Anisotropic chiral Rabi model: bounds on ⟨a†a⟩

A doublet (σz = ±1, σ₊ = σ₋† = |↑⟩⟨↓|) couples to untruncated oscillators a and b. In units of a's quantum,
H = a†a + 1.5b†b + 0.5σz + 0.8(aσ₊ + a†σ₋) + 0.6(b†σ₊ + bσ₋).
Enclose ⟨a†a⟩ in the lowest of the states that H connects to |0,0,↑⟩ (no quanta in a, none in b).

Bounds are rounded outwards (lower ones down, upper ones up), and pivots are rounded down. Widths come from the printed numbers.

bσ₋ annihilates |0,0,↑⟩, and a†σ₋ and b†σ₊ alternately generate |0,0,↑⟩, |1,0,↓⟩, |1,1,↑⟩, |2,1,↓⟩, |2,2,↑⟩, …. In this chain d(n) = ⟨n|H|n⟩ and β(n) = ⟨n−1|H|n⟩², counting sites from 0.
|j,j,↑⟩: d(2j) = j + 1.5j + 0.5 = 2.5j + 0.5, β(2j) = 0.36j.
|j+1,j,↓⟩: d(2j+1) = (j+1) + 1.5j − 0.5 = 2.5j + 0.5, β(2j+1) = 0.64(j+1).
Thus d = 0.5, 0.5, 3, 3, 5.5, 5.5, 8, 8, … and β = 0, 0.64, 0.36, 1.28, 0.72, 1.92, 1.08, 2.56, ….

The lowest state is a trial state for H + εa†a, whose lowest level therefore obeys E(ε) ≤ E(0) + ε⟨a†a⟩. So E(0) is needed from above, and E(±ε) from below. The state ψ = (93, −100, 20, −7, 1) has Σψ² = 19099 and Σdψ² = 4324.5 + 5000 + 1200 + 147 + 5.5 = 10677, and the links subtract 2(9300√0.64 + 2000√0.36 + 140√1.28 + 7√0.72) ≥ 17608.6, so ⟨H⟩ ≤ (10677 − 17608.6)/19099 ≤ −0.3629. Its own value of a†a, (10000 + 400 + 98 + 2)/19099 ≈ 0.550, is no bound.

For ε = 0.05, d(2j) = 2.55j + 0.5 and d(2j+1) = 2.55j + 0.55. For any weight q > 0, a link can lower the energy by at most qψ(n)² + (β/q)ψ(n−1)², by a completed square. So H ≥ diag R, with R(n) = d(n) − q(n) − β(n+1)/q(n+1) and q(0) = 0. The weights q(2j) = 1.25j and q(2j+1) = 1.25(j+1) give
R(2j) = 2.55j + 0.5 − 1.25j − 0.512 = 1.3j − 0.012,
R(2j+1) = 2.55j + 0.55 − 1.25(j+1) − 0.288 = 1.3j − 0.988.
Beyond site 4, R(n) ≥ R(5) = 1.612 ≥ x = −0.3359, so there the pivots of H − x, eliminated inwards by p(n) = d(n) − x − β(n+1)/p(n+1), are at least q(n). From q(5) = 3.75, rounding down:
p(4): 5.9359 − 1.92/3.75 → 5.4239
p(3): 3.4359 − 0.72/5.4239 → 3.3031
p(2): 3.3859 − 1.28/3.3031 → 2.9983
p(1): 0.8859 − 0.36/2.9983 → 0.7658
p(0): 0.8359 − 0.64/0.7658 → 0.0001
All are positive, so E(0.05) ≥ −0.3359.

For ε = −0.05, d(2j) = 2.45j + 0.5 and d(2j+1) = 2.45j + 0.45. The same q gives R(2j) = 1.2j − 0.012 and R(2j+1) = 1.2j − 1.088. Beyond site 4, R(n) ≥ R(5) = 1.312 ≥ x = −0.3911, and from q(5) = 3.75:
p(4): 5.7911 − 1.92/3.75 → 5.2791
p(3): 3.2911 − 0.72/5.2791 → 3.1547
p(2): 3.3411 − 1.28/3.1547 → 2.9353
p(1): 0.8411 − 0.36/2.9353 → 0.7184
p(0): 0.8911 − 0.64/0.7184 → 0.0002
So E(−0.05) ≥ −0.3911.

Hence ⟨a†a⟩ ≥ (−0.3359 + 0.3629)/0.05 = 0.54 and ⟨a†a⟩ ≤ (−0.3629 + 0.3911)/0.05 = 0.564. With more digits in the energies, and ⟨a†a⟩ ≈ 0.552 as the scale:
last site kept | ε | lower | upper | width/⟨a†a⟩
2 | ±0.1 | 0.43 | 0.67 | 0.43
2 | ±0.01 | −0.47 | 1.57 | 3.7
2 | ±0.001 | −9.6 | 10.7 | 37
4 | ±0.1 | 0.534 | 0.569 | 0.063
4 | ±0.01 | 0.5469 | 0.5565 | 0.017
4 | ±0.001 | 0.520 | 0.583 | 0.11
7 | ±0.1 | 0.535 | 0.568 | 0.060
7 | ±0.01 | 0.5500 | 0.5534 | 0.0062
7 | ±0.001 | 0.55150 | 0.55184 | 6.2e-4

The curvature −E″(0) ≈ 0.33 adds about 0.33|ε| to the width at small ε, while errors in the energies are divided by |ε|. From the row with last site 7 and ε = ±0.001, 0.55150 ≤ ⟨a†a⟩ ≤ 0.55184.